Barta's rule for the spin-1/2 XXZ model on a pentagon

The bonds ⟨ij⟩ are 1–2, 1–5, 2–3, 3–4, 4–5. H = Σ J [SᵢˣSⱼˣ + SᵢʸSⱼʸ + Δ SᵢᶻSⱼᶻ], in the sector whose total Sᶻ is N below its maximum. Does Barta's rule, that E₀ ≥ min Hψ/ψ for positive ψ, apply to the lowest level E₀ of the sector named? Enclose that level.
  (a) N = 2; J = 4; Δ = 4; even under the site swap (1 2)(3 5)
  (b) N = 2; J = 4; Δ = −1/2; even under the site swap (1 2)(3 5)
  (c) N = 2; J = 4; Δ = 0; even under the site swap (1 2)(3 5)

Bounds are rounded outwards (lower ones down, upper ones up). Percentages come from the rounded numbers as printed.

(a) The amplitudes (with their weights) are ψ₁ on ↓↓↑↑↑ (1), ψ₂ on ↓↑↓↑↑ (2), ψ₃ on ↓↑↑↓↑ (2), ψ₄ on ↓↑↑↑↓ (2), ψ₅ on ↑↑↓↓↑ (2), ψ₆ on ↑↑↓↑↓ (1). The weight w counts the configurations that share an amplitude, up to a sign. H is symmetric for the squared norm Σ wψ², and ⟨H⟩ = Σ wψ(Hψ)/Σ wψ². Now
  (Hψ)₁ = 4ψ₁ + 4ψ₂
  (Hψ)₂ = 2ψ₁ − 12ψ₂ + 2ψ₃ + 2ψ₄ + 2ψ₆
  (Hψ)₃ = 2ψ₂ − 10ψ₃ + 2ψ₄ + 2ψ₅
  (Hψ)₄ = 2ψ₂ + 2ψ₃ + 4ψ₄
  (Hψ)₅ = 2ψ₃ + 4ψ₅ + 2ψ₆
  (Hψ)₆ = 4ψ₂ + 4ψ₅ − 12ψ₆
The rule needs every off-diagonal element of H to be negative or zero. Around ψ₃ → ψ₂ → ψ₄ → ψ₃ the elements are 2, 2, 2. An odd number are positive, and changing the signs of amplitudes keeps the elements' product. So they cannot all be made negative, and the rule does not apply.

For an upper bound, ψ = (2, −10, 4, 1, −2, 12) has Hψ = (−32, 158, −62, −8, 24, −192) and ⟨H⟩ = (−64 − 3160 − 496 − 16 − 96 − 2304)/(4 + 200 + 32 + 2 + 8 + 144) = −236/15 ≤ −15.7333. Yet (3, 1, 1, 3, 3, 1) goes to (16, 4, 4, 16, 16, 4), from which the rule would give the false E₀ ≥ 4.

Making every off-diagonal element negative can only lower E₀, as replacing ψ by |ψ| shows, and then the rule holds. That matrix maps (2, 10, 5, 2, 2, 12) to (−32, −162, −78, −22, −26, −192), so E₀ ≥ −81/5 = −16.2. Completing squares keeps the signs:
  ⟨ψ|H + 16|ψ⟩ = (4/5)(5ψ₁ + ψ₂)² + 4(ψ₂ + ψ₅ + ψ₆)² + (4/9)(−ψ₂ + ψ₃ + 9ψ₅)² + (2/5)(ψ₂ + ψ₃ + 10ψ₄)² + (2/2385)(53ψ₂ + 91ψ₃)² + (1116/265)ψ₃² ≥ 0,
so E₀ ≥ −16.

Hence −16 ≤ E₀ ≤ −15.7333, a gap of 7.1% of the trial energy's depth below the best unsymmetrized configuration (at −12). Numerically (uncertified) E₀ ≈ −15.7659, so the lower bound has 88% of the slack.

(b) Now
  (Hψ)₁ = −(1/2)ψ₁ + 4ψ₂
  (Hψ)₂ = 2ψ₁ + (3/2)ψ₂ + 2ψ₃ + 2ψ₄ + 2ψ₆
  (Hψ)₃ = 2ψ₂ + (7/2)ψ₃ + 2ψ₄ + 2ψ₅
  (Hψ)₄ = 2ψ₂ + 2ψ₃ − (1/2)ψ₄
  (Hψ)₅ = 2ψ₃ − (1/2)ψ₅ + 2ψ₆
  (Hψ)₆ = 4ψ₂ + 4ψ₅ + (3/2)ψ₆
Around ψ₃ → ψ₂ → ψ₄ → ψ₃ the elements are 2, 2, 2, so again the rule does not apply.

For an upper bound, ψ = (7, −7, 3, 2, −6, 9) has Hψ = (−63/2, 63/2, −23/2, −9, 27, −77/2) and ⟨H⟩ = (−441/2 − 441 − 69 − 36 − 324 − 693/2)/(49 + 98 + 18 + 8 + 72 + 81) = −1437/326 ≤ −4.4079. Yet (1, 2, 2, 1, 1, 2) goes to (15/2, 15, 15, 15/2, 15/2, 15), from which the rule would give the false E₀ ≥ 15/2.

With its off-diagonal elements made negative, H maps (9, 10, 6, 7, 8, 11) to (−89/2, −51, −29, −71/2, −38, −111/2), so E₀ ≥ −51/10 = −5.1. Better,
  ⟨ψ|H + 9/2|ψ⟩ = 4(ψ₁ + ψ₂)² + 2(ψ₂ + ψ₃ + 2ψ₄)² + 2(ψ₃ + 2ψ₅ + ψ₆)² + (2ψ₂ − ψ₃ + 2ψ₆)² + 2(ψ₂ + 2ψ₃)² + 3ψ₃² ≥ 0,
so E₀ ≥ −9/2.

Hence −4.5 ≤ E₀ ≤ −4.4079, a gap of 2.4% of the trial energy's depth below the best unsymmetrized configuration (at −1/2). Numerically E₀ ≈ −4.4126, so the lower bound has 95% of the slack.

(c) Now
  (Hψ)₁ = 4ψ₂
  (Hψ)₂ = 2ψ₁ + 2ψ₃ + 2ψ₄ + 2ψ₆
  (Hψ)₃ = 2ψ₂ + 2ψ₃ + 2ψ₄ + 2ψ₅
  (Hψ)₄ = 2ψ₂ + 2ψ₃
  (Hψ)₅ = 2ψ₃ + 2ψ₆
  (Hψ)₆ = 4ψ₂ + 4ψ₅
Around ψ₃ → ψ₂ → ψ₄ → ψ₃ the elements are 2, 2, 2, so again the rule does not apply.

For an upper bound, ψ = (4, −5, 2, 1, −3, 6) has Hψ = (−20, 26, −10, −6, 16, −32) and ⟨H⟩ = (−80 − 260 − 40 − 12 − 96 − 192)/(16 + 50 + 8 + 2 + 18 + 36) = −68/13 ≤ −5.2307. Yet (1, 2, 2, 1, 1, 2) goes to (8, 12, 12, 8, 8, 12), from which the rule would give the false E₀ ≥ 6.

With its off-diagonal elements made negative, H maps (2, 2, 1, 1, 1, 2) to (−8, −12, −6, −6, −6, −12), so E₀ ≥ −6. Better,
  ⟨ψ|H + 16/3|ψ⟩ = (1/3)(4ψ₁ + 3ψ₂)² + (1/3)(3ψ₂ + 3ψ₅ + 4ψ₆)² + (1/6)(3ψ₂ + 3ψ₃ + 8ψ₄)² + (1/114)(19ψ₂ + 15ψ₃ − 18ψ₅)² + (11/1425)(33ψ₃ + 25ψ₅)² + (209/75)ψ₃² ≥ 0,
so E₀ ≥ −16/3.

Hence −5.3334 ≤ E₀ ≤ −5.2307, a gap of 2.0% of the trial energy's depth below the best unsymmetrized configuration (at 0). Numerically E₀ ≈ −5.2361, so the lower bound has 95% of the slack.